The Neumann gap of a polyomino of 22 squares

· · · A B · ·
· · · · C D ·
· · · E F G ·
· · · H I J K
· · · L M · N
O P Q R S · ·
· · T U V · ·

With ∂ψ/∂n = 0 on the boundary of these 22 unit squares, the continuum −∇² has λ₁ = 0. Bound λ₂. Does the Payne–Weinberger bound for convex regions survive?

Bounds are rounded outwards (lower ones down, upper ones up). Widths and ratios come from the printed bounds.

Let m be the mean of ψ on a square. Over adjacent pairs, Σ(m − m′)² ≤ ∫|∇ψ|², and the variance within the squares is at most ∫|∇ψ|²/π². Adding the variances between and within them gives 1/λ₂ ≤ 1/a + 1/π², where a is the gap of the squares' graph Laplacian.

Dropping DG, FI, GJ, LM, RS, TU and UV leaves a tree. Join every pair of squares by its path. By Cauchy–Schwarz, 22/a is at most the largest total length of the paths through one link.

link | smaller side | sizes | each side's summed distances to it | total length
EH | ABCDEFG | 7, 15 | 15, 41 | 7×15 + 15×15 + 7×41 = 617
HL | LOPQRTU | 7, 15 | 15, 41 | 7×15 + 15×15 + 7×41 = 617
HI | IJKMNSV | 7, 15 | 12, 44 | 7×15 + 15×12 + 7×44 = 593
EF | ABCDFG | 6, 16 | 9, 56 | 6×16 + 16×9 + 6×56 = 576
LR | OPQRTU | 6, 16 | 9, 56 | 6×16 + 16×9 + 6×56 = 576
CF | ABCD | 4, 18 | 4, 73 | 4×18 + 18×4 + 4×73 = 436
QR | OPQT | 4, 18 | 4, 73 | 4×18 + 18×4 + 4×73 = 436
IJ | JKN | 3, 19 | 3, 65 | 3×19 + 19×3 + 3×65 = 309
IM | MSV | 3, 19 | 3, 65 | 3×19 + 19×3 + 3×65 = 309
BC | AB | 2, 20 | 1, 92 | 2×20 + 20×1 + 2×92 = 244
PQ | OP | 2, 20 | 1, 92 | 2×20 + 20×1 + 2×92 = 244
JK | KN | 2, 20 | 1, 84 | 2×20 + 20×1 + 2×84 = 228
MS | SV | 2, 20 | 1, 84 | 2×20 + 20×1 + 2×84 = 228
AB | A | 1, 21 | 0, 112 | 21 + 112 = 133
OP | O | 1, 21 | 0, 112 | 21 + 112 = 133
KN | N | 1, 21 | 0, 104 | 21 + 104 = 125
SV | V | 1, 21 | 0, 104 | 21 + 104 = 125
CD | D | 1, 21 | 0, 94 | 21 + 94 = 115
QT | T | 1, 21 | 0, 94 | 21 + 94 = 115
FG | G | 1, 21 | 0, 80 | 21 + 80 = 101
RU | U | 1, 21 | 0, 80 | 21 + 80 = 101

So a ≥ 22/617 and λ₂ ≥ 0.0355. The full Laplacian has the diagonal (1, 2, 3, 2, 2, 4, 3, 3, 4, 3, 2, 3, 3, 1, 1, 2, 3, 4, 3, 2, 3, 2). With 0.104 taken off it, the pivots are 0.896, 0.780, 1.61, 1.28, 1.90, 2.45, 1.21, 2.17, 2.31, 0.834, 0.697, 1.17, −5.21, 0.958, 0.896, 0.780, 1.61, 2.94, 2.26, 1.12, 1.12, 0.027. Only M's is negative, so a > 0.104 and λ₂ ≥ 0.102. From above, try a bilinear ψ with these corner values:

  ·   ·   · −17 −17 −16   ·   ·
  ·   ·   · −17 −16 −14 −13   ·
  ·   ·   ·  −7 −10 −12 −12   ·
  ·   ·   ·  −5  −6  −8 −10 −11
  ·   ·   ·   1   0  −4 −11 −11
 23  21  18  10   6   5 −12 −12
 23  22  17  14  11  10   ·   ·
  ·   ·  16  15  13  12   ·   ·

Summed from A to V, ∫|∇ψ|² = (4 + 28 + 112 + 16 + 82 + 120 + 64 + 222 + 208 + 160 + 4 + 384 + 384 + 6 + 16 + 100 + 220 + 196 + 156 + 28 + 52 + 30)/6 = 432, ∫ψ² = (10102 + 8944 + 6136 + 5860 + 1804 + 2976 + 4000 + 336 + 832 + 2524 + 4162 + 840 + 300 + 4764 + 17830 + 13738 + 7936 + 3880 + 2382 + 8662 + 6346 + 4776)/36 = 19855/6 and ∫ψ = −5/4. Without its mean, ψ gives λ₂ ≤ 0.131. On triangles of diameter h, Crouzeix–Raviart elements with Liu's correction, and conforming linear ones, give these lower and upper bounds:

h | edges | lower | upper | width/upper | time
1 | 148 | 0.111 | 0.132 | 16% | 8 ms
1/2 | 560 | 0.1167 | 0.1246 | 6.3% | 20 ms
1/4 | 2176 | 0.1189 | 0.1221 | 2.6% | 40 ms
1/8 | 8576 | 0.1198 | 0.1211 | 1.1% | 0.3 s (also bounding λ₃ to λ₆)

The farthest corners are 5 apart across and 6 in height. For a convex region, Payne and Weinberger would give λ₂ ≥ π²/61 ≥ 0.1617. Here that is false: it is 1.34 times the upper bound 0.1211, and the bilinear trial state already refutes it.